The spin of four strongly repelling electrons on a seven-site cluster with 13 bonds

The seven sites have one orbital each, and the 13 bonds are 1–2–…–7, 1–6, 1–7, 2–5, 2–7, 3–5, 4–7 and 5–7. The Hamiltonian is H = −t Σ hᵢⱼ + U Σ nᵢ↑nᵢ↓, where hᵢⱼ = Σσ (c†ᵢσ cⱼσ + h.c.) hops along a bond. Here t = 1, so energies are in units of t.

This finite Hubbard model holds four electrons, and E(S) is its lowest energy with total spin S. Which spin does the ground state have at large U, and from which U on can that be proved?

Each U that suffices for the proof is rounded up, as are bounds marked ≤. Ratios come from the printed numbers.

The one-electron levels are −3.87735, −1.24698, −0.26106, 0.44504, 0.87165, 1.80194 and 2.26676. The fully polarized state fills the lowest four, for an energy of −4.9404 at any U. Let T be the hopping, P project on states with no doubly occupied site, and Q = 1 − P. At U = ∞ only PTP is left.

S | multiplets in P | in Q | lowest of T | lowest of PTP
0 | 70 | 126 | −10.2487 | −6.2460
1 | 105 | 105 | −9.2627 | −6.1318
2 | 35 | 0 | −4.9404 | −4.9404

The singlet wins at U = ∞, and since that state feels no repulsion, its energy E* ≈ −6.2460 is an upper bound at every U. For another spin, let γ be the height of PTP above E*, and κ the depth of T below E*, so that Q(H − E*)Q ≥ U − κ. With B = QTP, the Schur complement shows that this spin lies above E* once U > κ + ‖B(PTP − E*)⁻¹B†‖, and more crudely once U > κ + ‖B‖²/γ. For S = 1 the crude value is about 3.0167 + 18.844/0.1142. Keeping all of QHQ gives the exact U at which the spin passes E*. Each value is rounded up and verified (0.02 s in all), and covers every larger U. S = 2 has no states in Q, and stays above E*.

S | κ | γ | ‖B‖² | U that suffices: crude | with the resolvent | with all of QHQ
1 | 3.0167 | 0.1142 | 18.844 | 169 | 140 | 134

So the ground state is a singlet for every U ≥ 134. The crude test asks for 1.26 times that, and the resolvent for 1.04 times. The singlet's own energy is lower at finite U, and an upper bound found at one U holds for all smaller U. Using it in place of E* extends the proof a step at a time.

from U | E(0) ≤ | first other spin to reach it | proved down to U
134 | −6.3869 | 1 | 58.2
58.2 | −6.5614 | 1 | 33.3
33.3 | −6.7762 | 1 | 21.1
21.1 | −7.0387 | 1 | 14
14 | −7.3540 | 1 | 9.28
9.28 | −7.7416 | 1 | 5.93
5.93 | −8.2162 | 1 | 3.36
3.36 | −8.8138 | 1 | 1.21

Together these prove S = 0 for all U ≥ 1.21, where we stop. Uncertified values of E(S) − E*, for the spins that depend on U, are:

U | S = 0 | S = 1
5 | −2.155 | −1.643
10 | −1.421 | −1.046
20 | −0.830 | −0.560
50 | −0.364 | −0.180
100 | −0.188 | −0.037
200 | −0.095 | 0.038
500 | −0.038 | 0.083

Other electron numbers N < 7 go the same way. Near ties at U = ∞ are left undecided.

N | E* | other S | κ | γ | ‖B‖² | U with the resolvent | with all of QHQ
2 | −6.3821 (S = 0) | 1 | −1.2578 | 1.2578 | 0.00 | 0 | 0
3 | −6.7666 (S = 1/2) | 3/2 | −1.3812 | 1.3812 | 0.00 | 0 | 0
5 | −5.0138 (S = 1/2) | 3/2 | 3.8039 | 0.3268 | 18.68 | 56 | 50.3
5 | the same | 5/2 | −0.9451 | 0.9451 | 0.00 | 0 | 0
6 | −3.081 (S = 0 or 1, within 0.01) | – | – | – | – | – | –